Thermal correlation of the spin-½ anisotropic XY ferromagnet in a field on the square lattice at T = 12

The infinite square lattice has a site at each integer (x,y). Bonds join sites that differ by (1,0) or (0,1). Each site has Pauli matrices X, Y, Z, and H is the sum of −2 XᵢXⱼ − YᵢYⱼ over bonds and −2 Zᵢ over sites. Bound ⟨X₁X₂⟩, where spin 1 is on the site at (0,0) and spin 2 is on the site at (1,0), in any equilibrium state at temperature T = 12 that has all of H's symmetries.

Bounds are rounded outwards (lower ones down, upper ones up), unless marked "about". Gaps come from the printed numbers.

In equilibrium no local operator a can lower the free energy, which gives the energy–entropy balance ⟨a†[H,a]⟩/T ≥ ⟨a†a⟩ ln(⟨a†a⟩/⟨aa†⟩). The right side is convex, and so at least its tangent (1 + t)⟨a†a⟩ − c⟨aa†⟩ whenever c ≥ eᵗ.

Number the nearby sites 3 = (−1,0), 4 = (0,1), 5 = (0,−1), 6 = (2,0), 7 = (1,1), 8 = (1,−1). Then [H, X₁] = 2iZ₁Y₂ + 2iZ₁Y₃ + 2iZ₁Y₄ + 2iZ₁Y₅ − 4iY₁ and [H, Z₁] = 4iY₁X₂ + 4iY₁X₃ − 2iX₁Y₂ − 2iX₁Y₃ + 4iY₁X₄ + 4iY₁X₅ − 2iX₁Y₄ − 2iX₁Y₅, and so on. Symmetry, with complex conjugation, reduces the averages needed below to m₁ = ⟨X₁X₂⟩, m₂ = ⟨Z₁⟩, m₃ = ⟨Y₁Y₂⟩, m₄ = ⟨X₂X₃⟩, m₅ = ⟨X₂X₄⟩, m₆ = ⟨Z₁Y₂Y₃⟩, m₇ = ⟨Z₁Y₂Y₄⟩, m₈ = ⟨Z₁X₂X₃⟩, m₉ = ⟨Z₁X₂X₄⟩, m₁₀ = ⟨Z₁Z₂⟩, m₁₁ = ⟨Y₂Y₃⟩ and m₁₂ = ⟨Y₂Y₄⟩. Each inequality is scaled to whole numbers.

For a lower bound:
a = −iY₂ has ⟨a†a⟩ = 1, ⟨aa†⟩ = 1 and ⟨a†[H,a]⟩ = 16m₁ + 4m₂, and with t = 0, c = 1 gives 4m₁ + m₂ ≥ 0.
a = X₂ − iY₂ has ⟨a†a⟩ = 2 + 2m₂, ⟨aa†⟩ = 2 − 2m₂ and ⟨a†[H,a]⟩ = 8 + 16m₁ + 8m₂ + 8m₃, and with t = 1/2, c = 5/3 gives 3 + 4m₁ − 17m₂ + 2m₃ ≥ 0.
Added with weights 17, 1, these make 3 + 72m₁ + 2m₃ ≥ 0. As no m exceeds 1 in size, m₁ ≥ −5/72, about −0.069.

For an upper bound:
a = −Y₁Y₂ − Z₁Z₂ has ⟨a†a⟩ = 2 − 2m₁, ⟨aa†⟩ = 2 − 2m₁ and ⟨a†[H,a]⟩ = 48m₁ + 8m₂ + 12m₃ − 16m₄ − 32m₅, and with t = 0, c = 1 gives 12m₁ + 2m₂ + 3m₃ − 4m₄ − 8m₅ ≥ 0.
a = X₂ − iY₂ − X₁Z₂ has ⟨a†a⟩ = 3 + 2m₁ + 2m₂, ⟨aa†⟩ = 3 − 2m₁ − 2m₂ and ⟨a†[H,a]⟩ = 16 + 36m₁ + 18m₂ + 24m₃ + 8m₄ + 16m₅ − 2m₆ − 4m₇ + 4m₈ + 8m₉, and with t = 1, c = 11/4 gives 43 − 78m₁ − 96m₂ + 24m₃ + 8m₄ + 16m₅ − 2m₆ − 4m₇ + 4m₈ + 8m₉ ≥ 0.
a = Z₂ + iX₁Y₂ + iY₁X₂ + Z₁ has ⟨a†a⟩ = 4 + 4m₁ − 4m₃ + 4m₁₀, ⟨aa†⟩ = 4 − 4m₁ + 4m₃ + 4m₁₀ and ⟨a†[H,a]⟩ = 8 + 56m₁ + 32m₂ + 16m₃ + 16m₄ + 32m₅ + 8m₁₀ − 8m₁₁ − 16m₁₂, and with t = 1, c = 11/4 gives 11 − 43m₁ + 8m₂ + 61m₃ + 4m₄ + 8m₅ + 11m₁₀ − 2m₁₁ − 4m₁₂ ≥ 0.
a = −iY₂ − X₁Z₂ − iY₁ − Z₁X₂ has ⟨a†a⟩ = 4 + 4m₁ + 4m₃ − 4m₁₀, ⟨aa†⟩ = 4 − 4m₁ + 4m₃ + 4m₁₀ and ⟨a†[H,a]⟩ = 16 + 64m₁ + 40m₃ + 16m₄ + 32m₅ − 16m₁₀ + 8m₁₁ + 16m₁₂, and with t = 1, c = 11/4 gives 13 − 41m₁ + 19m₃ + 4m₄ + 8m₅ + 53m₁₀ + 2m₁₁ + 4m₁₂ ≥ 0.
a = Z₂ + iX₁Y₂ − iY₁X₂ − Z₁ has ⟨a†a⟩ = 4 + 4m₁ + 4m₃ − 4m₁₀, ⟨aa†⟩ = 4 − 4m₁ − 4m₃ − 4m₁₀ and ⟨a†[H,a]⟩ = 24 + 72m₁ + 48m₃ + 16m₄ + 32m₅ − 24m₁₀ + 8m₁₁ + 16m₁₂, and with t = 3/2, c = 9/2 gives 15 − 33m₁ − 36m₃ + 2m₄ + 4m₅ − 15m₁₀ + m₁₁ + 2m₁₂ ≥ 0.
Added with weights 59, 3, 21, 9, 47, these make 1182 − 2349m₁ − 2m₂ + 9m₃ + 2m₄ + 4m₅ − 6m₆ − 12m₇ + 12m₈ + 24m₉ + 3m₁₀ + 23m₁₁ + 46m₁₂ ≥ 0. As no m exceeds 1 in size, m₁ ≤ 1325/2349, about 0.564.

Imposing this for every a on k connected sites, at 12 equally spaced t up to ±1.1, with stationarity and positive density matrices on k + 1 sites, is a semidefinite program. Gaps are relative to the last interval's midpoint, 0.214.
k | shapes of k sites | unknown averages | m₁ ≥ | m₁ ≤ | gap | time
1 | 1 | 4 | −0.045 | 1.000 | 488% | 0.06 s
2 | 1 | 20 | 0.051 | 0.472 | 197% | 0.1 s
3 | 2 | 127 | 0.083 | 0.345 | 122% | 2 s

At k = 3, the range is [−0.950, 0.950] without the balance inequalities, [0.080, 0.939] with only the negative t, [0.075, 0.348] with only the positive t, and [0.081, 0.364] with four t up to ±0.9. Leaving out stationarity gives [0.080, 0.352]. At other temperatures, with the t spaced to suit, it is [0.035, 0.050] at T = 48, [0.060, 0.122] at T = 24, [0.089, 0.776] at T = 6 and [0.080, 0.940] at T = 3.